Torsional levels of 3-iodopropene

Let φ be the I–C–C–C dihedral angle of 3-iodopropene (SMILES C=CCI). In cm⁻¹, on 2π-periodic functions,

H = −(d/dφ)F(d/dφ) + V, F = 1.87 + 0.61 cos φ + 0.49 cos 2φ + 0.16 cos 3φ + 0.06 cos 4φ,
V = 667 + 70 cos φ + 299 cos 2φ − 453 cos 3φ − 9 cos 4φ + 9 cos 5φ.

V was fitted to MP2/def2-TZVP energies along a relaxed scan (rms error 5 cm⁻¹), and F to the inverse reduced moment of inertia; the rounded numbers define H. Let E₀ < E₁ < … be the levels whose states are even in φ. Bound the ground level E₀ and the spacings above it, and find what they prove about the shape of 3-iodopropene. All claims are about this model, not about experiment.

Bounds, including derived ones, the tabulated min U and any figure marked "at least" or "at most", are rounded outwards (lower ones down, upper ones up). Percentages come from the printed numbers.

Between 0° and 180°, V peaks at 51° (1058.4) and 180° (1331.0). The well at 0° has V = 583.000 and V″ = 2730.00, so its harmonic quantum is √(2·3.19000·2730.00) = 131.975 and its harmonic ground level 648.988. The well at 114° has V = 0.740 and V″ = 4882.11, so its harmonic quantum is √(2·1.43961·4882.11) = 118.561 and its harmonic ground level 60.021.

For any S(φ), Barta's inequality with exp S gives E₀ ≥ min U, where U = V − (FS′)′ − FS′². A cosine series S makes U a polynomial in cos φ, whose minimum is checked by Sturm's theorem.

S = −11 cos φ − 6.8 cos 2φ gives U ≈ 364.9 − 288.8 cos φ + 294.7 cos 2φ − 211.7 cos 3φ + 186.4 cos 4φ + 67.1 cos 5φ + 34.0 cos 6φ + 11.9 cos 7φ + 2.8 cos 8φ, with the minima 39.5 at 36° and 33.3 at 114°.

S = −5.482 cos φ − 5.256 cos 2φ + 2.806 cos 3φ gives a U with the minima 579 at 0°, 58.30 at 107° and 58.30 at 120°.

S = −10.2977 cos φ − 8.5676 cos 2φ + 1.4712 cos 3φ − 0.4413 cos 4φ gives a U with the minima 58.654 at 36°, 58.641 at 107° and 58.645 at 120°.

cosines in S | best min U found | distance to the upper bound 59.334795, relative to the zero-point energy 58.6 | time
1 | 0.7 | 100% | 70 ms
2 | 33.3 | 44% | 100 ms
3 | 58.2 | 1.9% | 100 ms
4 | 58.64 | 1.2% | 200 ms
6 | 59.295 | 0.068% | 300 ms
8 | 59.3306 | 0.0072% | 1.0 s
12 | 59.33468 | 0.00020% | 1.6 s

Excited levels need another argument. Keep cos mφ for m ≤ M. Within the omitted waves H ≥ 1.42m², and only the first 5 of them couple back, so a finite matrix bounds every level from below. That floor passes E₆ only from m ≈ √(645.1/1.42) = 21.3. The upper ends are Ritz values, and the results after this table use M = 42. Rows that would repeat the one above are left out.

M | E₀ | E₆ | time
12 | [30, 63] | [410, 856] | 10 ms
18 | [59.21, 59.40] | [582, 650] | 20 ms
24 | [59.33461, 59.33496] | [639.4, 645.2] | 20 ms
30 | [59.334794, 59.334795] | [645.103088, 645.103089] | 30 ms

In this table Barta's bound with 4 cosines is passed at M = 18. The lowest harmonic level, 60.021, is too high by at least 0.68.

With E₁ in [174.7917, 174.7918], the spacing E₁ − E₀ is 115.45 to 115.46. The same truncation works in the other sector, where the bounds are subtracted before rounding. Among sin mφ, the lowest level is at most 3×10⁻⁹ above E₀. E₀ is about 999.1 below the lowest peak, at 51°.

Which levels belong to the well at 0°? A Ritz vector's residual, over the certified distance to the neighbouring levels, bounds the error in any probability (Davis–Kahan), here by 6×10⁻⁵. The weights from 0° to 51°, with its symmetric images, are:

level | energy | weight
E₀ | [59.334794, 59.334795] | ≤ 0.001
E₁ | [174.7917, 174.7918] | ≤ 0.001
E₂ | [287.0215, 287.0216] | ≤ 0.001
E₃ | [395.8790, 395.8791] | ≤ 0.001
E₄ | [501.1872, 501.1873] | ≤ 0.001
E₅ | [602.7244, 602.7245] | ≤ 0.001
E₆ | [645.103088, 645.103089] | ≥ 0.999

So E₆ is the first of these levels to lie mostly in that range, and it is below the well's rim, 1058.4. That conformer of 3-iodopropene is 585.76 to 585.77 cm⁻¹ above the ground level. Against the well at 114°, the minima alone would say 582.26, and the harmonic levels 588.97.

Gaps and ratios use the printed bounds unless stated. Intermediate decimals and uncertified values are each rounded from full precision, but the harmonic levels and the differences between wells use the printed ones.